20 spin-polarized electrons on Haldane's sphere at 2l = 37 with Coulomb repulsion in the n = 2 level

N = 20 spin-polarized electrons share the 38 orbitals of one Landau level on a sphere, a finite shell with l = 37/2. That is the value 2l = 2 N − 3 of the Moore–Read ν = 1/2 state. With n_m the number of pairs of angular momentum 2l − m (m odd), and Haldane's pseudopotentials V_m as coefficients,
H = 0.4028 n₁ + 0.3614 n₃ + 0.3034 n₅ + 0.2425 n₇ + 0.2117 n₉ + 0.1919 n₁₁ + 0.1779 n₁₃ + 0.1674 n₁₅ + 0.1593 n₁₇ + 0.1529 n₁₉ + 0.1478 n₂₁ + 0.1437 n₂₃ + 0.1404 n₂₅ + 0.1377 n₂₇ + 0.1356 n₂₉ + 0.134 n₃₁ + 0.1329 n₃₃ + 0.1322 n₃₅ + 0.1319 n₃₇.
These are the rounded values for 1/r (in units of e²/εℓ) in the n = 2 Landau level, with r the chord in magnetic lengths ℓ and radius √(33/2). There is no neutralizing background. Bound the ground-state energy E.

Bounds are rounded outwards (lower ones down, upper ones up), and the certificate's constant down. Gaps come from the printed numbers.

The 19 numbers n_m ≥ 0 sum to 190. Spread evenly over the pair states they give 43.517, the mean energy of all 3.4×10¹⁰ states. The occupations 00011111111110000000000001111111111000 of the L_z orbitals give E ≤ 42.368. An unrestricted determinant (0.4 s) gives E ≤ 42.331. Gaps to the best upper bound are given as shares of the 1.186 gained below that mean.

Minimizing ⟨H⟩ over mean n_m, under conditions that every state obeys, bounds E from below. The rank-k density multipole has the square G_k = 20 + 2 Σ R_k(m) n_m ≥ 0, where the 6j symbol in R_k(m) = 38(−1)^m{37/2 37/2 37−m; 37/2 37/2 k} makes it a polynomial in x = (37 − m)(38 − m)/721.5 − 1: R₁ = x, R₂ = (1443 x² + 2 x − 481)/960. The 18 holes form h_m = n_m − (1/19) w_m ≥ 0 pairs in a channel of w_m states, so n₁ ≥ 73/19, n₃ ≥ 69/19, n₅ ≥ 65/19 and so on.
With G₁ alone, the minimum 35.979 has n₁₁ ≈ 155.59 and n₁₃ = 585/17, where R₁ ≈ −0.027, −0.168 and G₁ = 0. Dually, with rounded multipliers, every V_m ≥ 0.1945 + 0.0990 R₁, and Σ R_k n_m ≥ −10, so E ≥ 190·0.1945 − 10·0.0990 ≥ 35.965.
With G₁ and G₂ alone, the minimum 40.020 has n₇ ≈ 114.40, n₉ ≈ 28.92 and n₃₇ ≈ 46.69, where R₂ ≈ −0.375, −0.477, 1.000 and G₁ = G₂ = 0. Dually, again with rounded multipliers, every V_m ≥ 0.2217 + 0.1504 R₁ + 0.0606 R₂, so E ≥ 190·0.2217 − 10·0.2110 ≥ 40.013.
With G₁, …, G₃ alone, the minimum 41.251 has n₁ ≈ 27.69, n₉ ≈ 101.71, n₂₃ ≈ 17.53 and n₂₅ ≈ 43.07, where R₃ ≈ 0.256, −0.188, 0.175, −0.025 and G₁ = G₂ = G₃ = 0.
With G₁, …, G₆ alone, the minimum 41.290 has n₁ ≈ 28.56, n₉ ≈ 96.62, n₂₁ ≈ 48.46, n₂₃ ≈ 0.880 and n₃₇ ≈ 15.47, where R₆ ≈ −0.418, −0.201, 0.125, −0.146, 1.000 and G₁ = G₂ = G₃ = G₆ = 0.
Each row gives the bound, and the multipole that its minimum violates most, both from unrounded n_m.
conditions | E ≥ | gap | worst multipole | time
G_k, k ≤ 1 | 35.979 | 536% | G₂ = −167 | <1 ms
G_k, k ≤ 2 | 40.020 | 195% | G₃ = −171 | 1 ms
G_k, k ≤ 3 | 41.251 | 91% | G₆ = −80 | 2 ms
G_k, k ≤ 4 | 41.251 | 91% | G₆ = −80 | 2 ms
G_k, k ≤ 5 | 41.251 | 91% | G₆ = −80 | 3 ms
G_k, k ≤ 6 | 41.290 | 88% | G₇ = −119 | 3 ms
G_k, k ≤ 8 | 41.562 | 65% | G₉ = −68 | 6 ms
G_k, k ≤ 10 | 41.732 | 51% | G₁₃ = −39 | 10 ms
G_k, k ≤ 12 | 41.732 | 51% | G₁₃ = −39 | 10 ms
G_k, k ≤ 16 | 41.761 | 48% | G₁₉ = −26 | 20 ms
G_k, k ≤ 20 | 41.770 | 47% | G₂₉ = −7.2 | 40 ms
G_k, k ≤ 28 | 41.771 | 47% | G₂₉ = −1.5 | 80 ms
G_k, k ≤ 37 | 41.771 | 47% | all ≥ 0 | 0.1 s
all G_k, holes | 41.774 | 47% | all ≥ 0 | 0.1 s
Onsager's choice, subtracting the potential's own multipole expansion, gives 40.421 (gap 161%).

A rounded certificate for the full linear program subtracts
0.08419 G₁ + 0.04124 G₂ + 0.01056 G₃ + 0.00352 G₅ + 0.01022 G₆ + 0.01194 G₇ + 0.00824 G₈ + 0.00299 G₉ + 0.00079 G₁₂ + 0.00149 G₁₃ + 0.00106 G₁₄ + 0.0004 G₁₉ + 0.00025 G₂₀ + 0.00001 G₂₆ + 0.00079 h₅ + 0.00058 h₁₉ + 0.00073 h₂₅ + 0.00041 h₂₇
from H, leaving the constant −3.532755 and pair energies ≥ 0.238442. So E ≥ 190·0.238442 − 3.532755 ≥ 41.771. The best trial state's excess of 0.560 over that sits, by unrounded values, in G₂ (17%), G₇ (16%), G₈ (15%), G₁ (13%), G₆ (12%) and G₃ (7%), with the other 20% in smaller terms. The unrounded certificate, which isn't printed, proves the stronger 41.774.

For cubic O, O†O + OO† has no three-body part, so it constrains the n_m too. Its positivity for O = a†a†a† (T1: 51 blocks up to 6×6, 0.2 s) gives 41.993 (gap 28%). Adding O = a†a†a (T2: 55 blocks up to 19×19, 0.5 s) gives 42.091 (gap 20%). In all, 42.091 ≤ E ≤ 42.331, with the lower bound from the run with T2, whose own certificate isn't printed.

The mean n_m for m ≤ 19 at each optimum, and the structure factor from all the unrounded n_m (uncertified):
m | x | spread evenly | linear program | + T1, T2 | best trial
1 | 0.85 | 19.73 | 22.36 | 19.36 | 18.58
3 | 0.65 | 18.65 | 8.41 | 12.05 | 14.00
5 | 0.46 | 17.57 | 3.42 | 11.57 | 14.50
7 | 0.29 | 16.49 | 36.84 | 22.95 | 17.82
9 | 0.13 | 15.41 | 4.90 | 17.62 | 19.05
11 | −0.03 | 14.32 | 27.39 | 19.51 | 18.40
13 | −0.17 | 13.24 | 22.22 | 15.96 | 16.06
15 | −0.30 | 12.16 | 13.55 | 13.20 | 13.04
17 | −0.42 | 11.08 | 7.91 | 10.24 | 10.23
19 | −0.53 | 10.00 | 1.95 | 7.42 | 7.88
G_k/20 for k = 1, …, 12, linear program: 0, 0, 0, 3.00, 0, 0, 0, 0, 0, 0.64, 1.86, 0.
+ T1, T2: 0.002, 0.03, 0.16, 1.93, 0.38, 0.24, 0.20, 0.28, 0.47, 0.69, 0.67, 0.52.
Best trial: 0.04, 0.11, 0.18, 1.67, 0.28, 0.32, 0.37, 0.51, 0.47, 0.57, 0.54, 0.56.

Adding ⟨H⟩ ≤ 42.332 (just above the upper bound) and extremizing each quantity proves that every ground state has 13.42 ≤ ⟨n₁⟩ ≤ 22.19, 8.97 ≤ ⟨n₃⟩ ≤ 22.10, 3.63 ≤ ⟨G₄⟩ ≤ 42.55 and G₁ ≤ 3.10. As L(L + 1) = 360.75 G₁, its angular momentum is L ≤ 32, out of a possible 180.